Seven particles with an exponential well: the lowest level of each permutation symmetry

Seven particles of equal mass move in the three-dimensional continuum at zero total momentum, with H = Σpᵢ²/2m + Σv(rᵢⱼ) over 21 pairs and v(r) = −12 exp(−r). Units are ħ = m = 1. Functions of their positions are sorted by Young diagrams, from the symmetric [7] to the antisymmetric [1,1,1,1,1,1,1]. Bound the bottom E of the spectrum for each diagram. Which orderings follow?

Bounds and ranges are rounded outwards (lower ends down, upper ends up). Gaps come from the printed numbers.

Pairs. At zero total momentum H is the sum over pairs of ap² + v with a = 2/7 (Hall–Post), so an even pair is above that operator's lowest even level, and an odd pair above its lowest odd one (0 if there is none). These are at least −5.347 and −3.141. On average, even pairs outnumber odd ones by the diagram's content, Σ(column − row).
Stars. H is also half the sum, over each choice of a central particle, of the others moving independently around it in ap² + v with a = 1/6 (Lévy-Leblond). They must fill its levels as if each column of the diagram were one kind of fermion. Let Fₙ be the sum of the lowest n states; labels such as 1p count the levels within a partial wave. A column of length n then contributes [(7 − n)Fₙ + nFₙ₋₁]/2. The lowest states are at or above −6.249 (1s), −4.225 (1p ×3), −3.208 (2s) and −2.731 (1d ×5).
diagram | content | even, odd pairs | pairs: E ≥
[7] | 21 | 21, 0 | −112.3
[6,1] | 14 | 17.5, 3.5 | −104.6
[5,2] | 9 | 15, 6 | −99.1
[5,1,1] | 7 | 14, 7 | −96.9
[4,3] | 6 | 13.5, 7.5 | −95.8
[4,2,1] | 3 | 12, 9 | −92.5
[4,1,1,1] | 0 | 10.5, 10.5 | −89.2
[3,3,1] | 1 | 11, 10 | −90.3
[3,2,2] | −1 | 10, 11 | −88.1
[3,2,1,1] | −3 | 9, 12 | −85.9
[3,1,1,1,1] | −7 | 7, 14 | −81.5
[2,2,2,1] | −6 | 7.5, 13.5 | −82.6
[2,2,1,1,1] | −9 | 6, 15 | −79.2
[2,1,1,1,1,1] | −14 | 3.5, 17.5 | −73.7
[1,1,1,1,1,1,1] | −21 | 0, 21 | −66.0
Stars beat pairs for none of these; for [1,1,1,1,1,1,1] they give 3.5 F₆ ≥ −87.1.

Upper bounds come from one determinant for each column, a product that has exactly that symmetry because the columns fill nested sets of oscillator orbitals, the lowest being exp(−r²/2s), filled in the order x, y, z, xx, xy, xz, yy, …. With Q quanta, their internal kinetic energy is (Q + 9)/2s, and their potential energy is a sum of Talmi integrals Iₖ, the means of v in the densities r²ᵏ exp(−r²/2s). As v is concave in r², any tangent α + λr² lies above it, and that solvable problem bounds E from the same side (envelope theory). The gap to the best lower bound is relative to the size of the lower bound.
diagram | Q | ⟨V⟩ | s | E ≤ | envelope: E ≤ | gap
[7] | 0 | 21I₀ | 0.121 | −111.3 | −100.9 | 0.89%
[6,1] | 1 | (35/2)I₀ + (7/2)I₁ | 0.129 | −103.1 | −92.2 | 1.4%
[5,2] | 2 | (59/4)I₀ + (11/2)I₁ + (3/4)I₂ | 0.138 | −95.4 | −84.0 | 3.7%
[5,1,1] | 2 | 14I₀ + 7I₁ | 0.138 | −95.1 | −84.0 | 1.9%
[4,3] | 3 | (51/4)I₀ + 6I₁ + (9/4)I₂ | 0.148 | −88.2 | −76.4 | 7.9%
[4,2,1] | 3 | (23/2)I₀ + (17/2)I₁ + I₂ | 0.147 | −87.7 | −76.4 | 5.2%
[4,1,1,1] | 3 | (21/2)I₀ + (21/2)I₁ | 0.146 | −87.3 | −76.4 | 2.1%
[3,3,1] | 4 | (39/4)I₀ + (17/2)I₁ + (11/4)I₂ | 0.156 | −80.8 | −69.2 | 11%
[3,2,2] | 4 | 9I₀ + 10I₁ + 2I₂ | 0.156 | −80.5 | −69.2 | 8.6%
[3,2,1,1] | 4 | (33/4)I₀ + (23/2)I₁ + (5/4)I₂ | 0.156 | −80.2 | −69.2 | 6.6%
[3,1,1,1,1] | 5 | (27/4)I₀ + (109/8)I₁ − 2I₂ + (21/8)I₃ | 0.166 | −74.1 | −62.4 | 9.1%
[2,2,2,1] | 5 | 6I₀ + (25/2)I₁ + (5/2)I₂ | 0.165 | −73.2 | −62.4 | 11%
[2,2,1,1,1] | 6 | (81/16)I₀ + (231/16)I₁ − (33/16)I₂ + (57/16)I₃ | 0.175 | −67.8 | −56.1 | 14%
[2,1,1,1,1,1] | 7 | (25/8)I₀ + (67/4)I₁ − (35/8)I₂ + (11/2)I₃ | 0.185 | −61.7 | −50.1 | 16%
[1,1,1,1,1,1,1] | 9 | (157/8)I₁ − (31/4)I₂ + (73/8)I₃ | 0.207 | −50.2 | −39.2 | 24%

What follows. The bounds order 79 of the 105 pairs of diagrams, through chains of these steps: [7] is below [6,1]; [6,1] is below [5,2], [5,1,1] and [4,3]; [5,2] and [5,1,1] are below [4,2,1], [4,1,1,1], [3,3,1] and [3,2,2]; [4,3] is below [3,2,2], [3,2,1,1], [3,1,1,1,1] and [2,2,2,1]; [4,2,1] and [4,1,1,1] are below [3,2,1,1], [3,1,1,1,1] and [2,2,2,1]; [3,3,1], [3,2,2] and [3,2,1,1] are below [2,2,1,1,1] and [2,1,1,1,1,1]; and more. The step from [7] to [6,1] costs between 6.7 and 9.2.